Anisotropic two-photon Rabi model with a Stark term: lowest level of a sector

A doublet (σz = ±1, σ₊ = σ₋† = |↑⟩⟨↓|) couples to an untruncated oscillator a. In units of a's quantum,
H = a†a + σz − 0.1σz a†a + 0.4(a²σ₊ + a†²σ₋) + 0.3(a†²σ₊ + a²σ₋).
Enclose the lowest energy E among the states that H connects to |1,↓⟩ (one quantum).

Bounds are rounded outwards (lower ones down, upper ones up). Gaps, misses and percentage errors come from the printed numbers.

a²σ₊ annihilates |1,↓⟩, and a†²σ₊ and a†²σ₋ alternately generate |1,↓⟩, |3,↑⟩, |5,↓⟩, |7,↑⟩, |9,↓⟩, …. In this chain d(n) = ⟨n|H|n⟩ and β(n) = ⟨n−1|H|n⟩², counting sites from 0.
|4j+1,↓⟩: d(2j) = (4j+1) − 1 + 0.1(4j+1) = 4.4j + 0.1, β(2j) = 0.16(4j+1)(4j).
|4j+3,↑⟩: d(2j+1) = (4j+3) + 1 − 0.1(4j+3) = 3.6j + 3.7, β(2j+1) = 0.09(4j+3)(4j+2).
Thus d = 0.1, 3.7, 4.5, 7.3, 8.9, 10.9, 13.3, 14.5, … and β = 0, 0.54, 3.2, 3.78, 11.52, 9.9, 24.96, 18.9, ….

For any weight q > 0, a link can lower the energy by at most qψ(n)² + (β/q)ψ(n−1)², by a completed square. So H ≥ diag R, with R(n) = d(n) − q(n) − β(n+1)/q(n+1) and q(0) = 0. The weights q(2j) = 0.625(4j+1) and q(2j+1) = 0.625(4j+3) give, for n ≥ 1,
R(2j) = 4.4j + 0.1 − 0.625(4j+1) − 0.144(4j+2) = 1.324j − 0.813,
R(2j+1) = 3.6j + 3.7 − 0.625(4j+3) − 0.256(4j+4) = 0.076j + 0.801.
So R = −0.188, 0.801, 0.511, 0.877, 1.835, … and E ≥ R(0) = −0.188.

Now keep sites 0 to 5 exact. Beyond site 5, R(n) ≥ R(7) = 1.029 ≥ x = −0.082, so there the pivots of H − x, eliminated inwards by p(n) = d(n) − x − β(n+1)/p(n+1), are at least q(n). From q(6) = 8.125, rounding down:
p(5): 10.982 − 24.96/8.125 → 7.91
p(4): 8.982 − 9.9/7.91 → 7.7304
p(3): 7.382 − 11.52/7.7304 → 5.8917
p(2): 4.582 − 3.78/5.8917 → 3.9404
p(1): 3.782 − 3.2/3.9404 → 2.9698
p(0): 0.182 − 0.54/2.9698 → 0.0001
All are positive, so E ≥ −0.082. The state ψ = (200, −49, 22, −7, 3, −1) has Σψ² = 42944 and Σdψ² = 4000 + 8883.7 + 2178 + 357.7 + 80.1 + 10.9 = 15510.4, and the links subtract 2(9800√0.54 + 1078√3.2 + 154√3.78 + 21√11.52 + 3√9.9) ≥ 19020, so ⟨H⟩ ≤ (15510.4 − 19020)/42944 ≤ −0.0817.

The coupling lowers the level by S = d(0) − E ≈ 0.182. Each row is a separate certificate, whose pivots keep more digits than the worked ones.
last site kept | lower (pivots) | upper (chain cut there) | gap/S | time
1 | −0.095 | −0.044 | 0.28 | 3 ms
2 | −0.0847 | −0.0755 | 0.051 | 2 ms
4 | −0.08189 | −0.08158 | 0.0017 | 3 ms
5 | −0.081837 | −0.081754 | 4.6e-4 | 4 ms
7 | −0.0818050 | −0.0818023 | 1.5e-5 | 3 ms
9 | −0.081803928 | −0.081803843 | 4.7e-7 | 3 ms

The bound −0.188 misses by 58% of S, of which 62% is ⟨R⟩ − R(0) and 38% the dropped squares. Uncertified, ⟨a†a⟩ ≈ 1.17 and ⟨σz⟩ ≈ −0.884.

Second-order perturbation theory about site 0 gives 0.1 − 0.54/3.6 ≈ −0.050, which is too high by 17% of S. Fourth order adds (0.54/3.6²)(0.54/3.6 − 3.2/4.4) ≈ −0.024, and the sum, −0.074, is too high by 4.3% of S. Without the odd links (rotating-wave approximation) the lowest level is the unpaired |1,↓⟩, at 0.1, which is too high by 100% of S.